A Delsarte–Yudin test of 33 mutually unbiased real bases in dimension 64 as a ground state of 1/r⁴ on ℝP⁶³

N = 2112 undirected axes in ℝ⁶⁴ act as classical particles. Two at an angle θ have the distance r = sin θ. The energy E sums 1/r⁴ over all 2229216 pairs, and E₀ is its minimum. The candidate is all 33 mutually unbiased bases that are known to exist here.

Bounds are rounded outwards (lower ones down, upper ones up).

A vector is orthogonal to the 63 others of its basis, and has squared overlap 1/64 with the 2048 in other bases.

With t = cos²θ, a pair has f(t) = 1/(1 − t)². The zonal polynomials of ℝP⁶³ are P₁ = (64t − 1)/63, P₂ = (1496t² − 132t + 1)/1365, P₃ = (22848t³ − 4760t² + 204t − 1)/18291, … Decimals are calculated from unrounded values, and then rounded.
t | partners n | f | P₁ | P₂ | P₃
0 | 63 | 1 | −1/63 | 1/1365 | −1/18291
1/64 | 2048 | 4096/3969 | 0 | −17/33280 | 217/3567616
So E/N = ½ Σ n f = 8638655/7938. The candidate's structure factors S_k = 1 + Σ n P_k are S₁ = 0, S₂ = 0, S₃ = 1953/1742, so it's a 2-design. Any configuration's S_k are sums of squares, and for h = Σ c_k P_k,
2E/N = 2112c₀ − h(1) + Σ n (f − h) + Σ_(k≥1) c_k S_k.
A bound needs h ≤ f and c₁, c₂, … ≥ 0.

Equality needs h to touch f at each of the candidate's values of t, tangentially except at 0. That takes degree 2, which the design's strength covers. The divided differences of f at 0, 1/64, 1/64 are
order 0: 1, 4096/3969, 4096/3969
order 1: 8128/3969, 524288/250047
order 2: 782336/250047
Newton's products expand as
t = 1/64 + (63/64) P₁
t(t − 1/64) = 21/45056 + (4977/69632) P₁ + (1365/1496) P₂
So h = 19337/18711 + (151106/67473) P₁ + 2.854780521 P₂. The slack f − h = (4096/250047)t(t − 1/64)²(254 − 191t)/(1 − t)² is nonnegative on [0, 1).

Hence E₀/N ≥ (2112c₀ − h(1))/2 = (2112 × 19337/18711 − 8107/1323)/2. Both slack sums vanish exactly on the candidate, so it is a ground state, and 1088.26593 ≤ E₀/N ≤ 1088.26594. Newton's products have no negative coefficient on P₁, P₂, …, so the proof works for every f with nonnegative derivatives: the candidate is universally optimal in Cohn and Kumar's sense.

Lower degrees give 1088.242 (degree 1, contacts at 0.015).